Completing the square for LiH₆⁸⁺ as a centred trigonal prism

Nucleus 1 (charge 3) is at (0,0,0); nuclei 2–4 (charge 1) are at height z = 0.96, 0.72 from the z axis, at azimuths 0°, 120° and 240°; nuclei 5–7 (charge 1) are at height z = −0.96, 0.72 from the z axis, at azimuths 0°, 120° and 240°. They are held fixed. An electron in ℝ³, at distances r₁, …, r₇ from them, has H = −½Δ − 3/r₁ − 1/r₂ − … − 1/r₇ in atomic units. We bound its ground energy E from below by an inequality that holds point by point.

Bounds are rounded outwards (lower ones down, upper ones up). Gaps, and the percentages of them closed, come from the printed numbers.

For any real vector field F, ‖∇ψ + Fψ‖² ≥ 0 shows that E is at least the infimum of W = V + ½div F − ½|F|², V being H's potential. With unit vectors uᵢ pointing away from the nuclei, div uᵢ = 2/rᵢ. So F = 3u₁ + u₂ + u₃ + u₄ + u₅ + u₆ + u₇ cancels V exactly, but reaches |F| = 9 far away and proves only E ≥ −40.5.

The point group D₃h makes the sites within {2–7} equivalent. The distances are
site | to 1 | to 2 | to 3 | to 4 | to 5 | to 6 | to 7
1 | 0 | 1.2 | 1.2 | 1.2 | 1.2 | 1.2 | 1.2
2 | 1.2 | 0 | 1.25 | 1.25 | 1.92 | 2.29 | 2.29

Keep those cusps but let F = Σ fᵢuᵢ weaken with tᵢ = rᵢ/(rᵢ + 1.2). Then V + ½div F = Σ [(fᵢ − Zᵢ)/rᵢ + ½uᵢ·∇fᵢ], Zᵢ being the charges. Tuning the coefficients, and then searching among round ones nearby, gives
f₁ = 3 − 1.7t₁ + 6.4t₁² + 5.1t₁(t₂+t₃+t₄+t₅+t₆+t₇),
f₂ = 1 − 3.5t₂ − 5.9t₂² + 3.1t₂t₁ + 0.1t₂(t₃+t₄) + 1.8t₂t₅ − 1.2t₂(t₆+t₇),
and the others by symmetry. Far away every t is 1, so Σ fᵢ = 38.3 + 6×(−5.7) = 4.1 and W = −8.405. At some nearer points, in floating point, with W from the two rounded columns before it:
point | all tᵢ | all fᵢ | V + ½div F | ½F² | W
midway 1–2 | 0.33 0.33 0.47 0.47 0.55 0.59 0.59 | 8.26 −0.59 −1.58 −1.58 −2.40 −2.51 −2.51 | −5.929 | 3.350 | −9.279
midway 2–3 | 0.46 0.34 0.34 0.47 0.63 0.63 0.65 | 10.76 −0.51 −0.51 −1.43 −2.77 −2.77 −2.71 | −5.869 | 3.517 | −9.386
midway 2–5 | 0.38 0.44 0.57 0.57 0.44 0.57 0.57 | 9.30 −1.40 −2.28 −2.28 −1.40 −2.28 −2.28 | −4.932 | 4.654 | −9.586
midway 2–6 | 0.23 0.49 0.49 0.55 0.49 0.49 0.55 | 6.53 −1.89 −1.89 −2.33 −1.89 −1.89 −2.33 | −5.011 | 4.643 | −9.654
1.2 beyond 2, seen from the centroid | 0.67 0.50 0.64 0.64 0.71 0.74 0.74 | 18.23 −1.38 −2.52 −2.52 −3.36 −3.37 −3.37 | −2.958 | 3.906 | −6.864
At a nucleus W stays finite, but can depend on the direction of approach: −9.64 at 1 and −8.10 ± 1.42 at 2. The lowest value that a search finds is −9.672, at the distances 0.35, 0.94, 0.94, 0.94, 1.5, 1.5, 1.5 from the nuclei. Points prove nothing between them, so interval arithmetic covers space, up to symmetry, with about 700000 boxes, and proves W ≥ −9.68 in all of them and beyond. Hence E ≥ −9.68.

W is concave in the coefficients, so tuning them is a convex problem. The proved floors below come from unrounded coefficients, tuned with a penalty on their size and a margin far away to spare boxes; the last column is the optimum without those, on sample points and uncertified. If ten million boxes give no proof, the penalty is raised, and the table counts only the last try. Gaps are measured from the top of −9.512 ≤ E ≤ −9.489, which 18 Sturmian shells give in 2.5 s.
terms in fᵢ | coefficients | E ≥ | gap/(−E) | boxes | time | optimum
tᵢ | 2 | −11.2 | 18% | 2000 | 0.6 s | −11.1
up to tᵢ² | 4 | −10.8 | 14% | 4000 | 0.3 s | −10.7
up to tᵢ⁴ | 8 | −9.77 | 3.0% | 2000000 | 6.6 s | −9.74
up to tᵢ², tᵢtⱼ | 9 | −9.586 | 1.0% | 2000000 | 24 s | −9.579
up to tᵢ³, tᵢtⱼ | 11 | −9.586 | 1.0% | 2000000 | 21 s | −9.575
up to tᵢ⁴, tᵢtⱼ, tᵢ²tⱼ, tᵢtⱼ² | 23 | −9.522 | 0.35% | 4000000 | 46 s | −9.508
Row 5's own tuning proved only −9.63, so it shows the floor of an earlier field in its family.

From the optimum −10.7, two more powers of tᵢ close 79% of the gap, and the products tᵢtⱼ instead close 93%. Leaving out one product and its symmetric partners lowers the optimum −9.579 to −9.841 for t₁t₂ (1.2 apart), −9.646 for t₂t₆ (2.29 apart) and −9.642 for t₂t₃ (1.25 apart), but widens the fourth row's optimal gap by under a fifth for t₂t₅ (1.92 apart).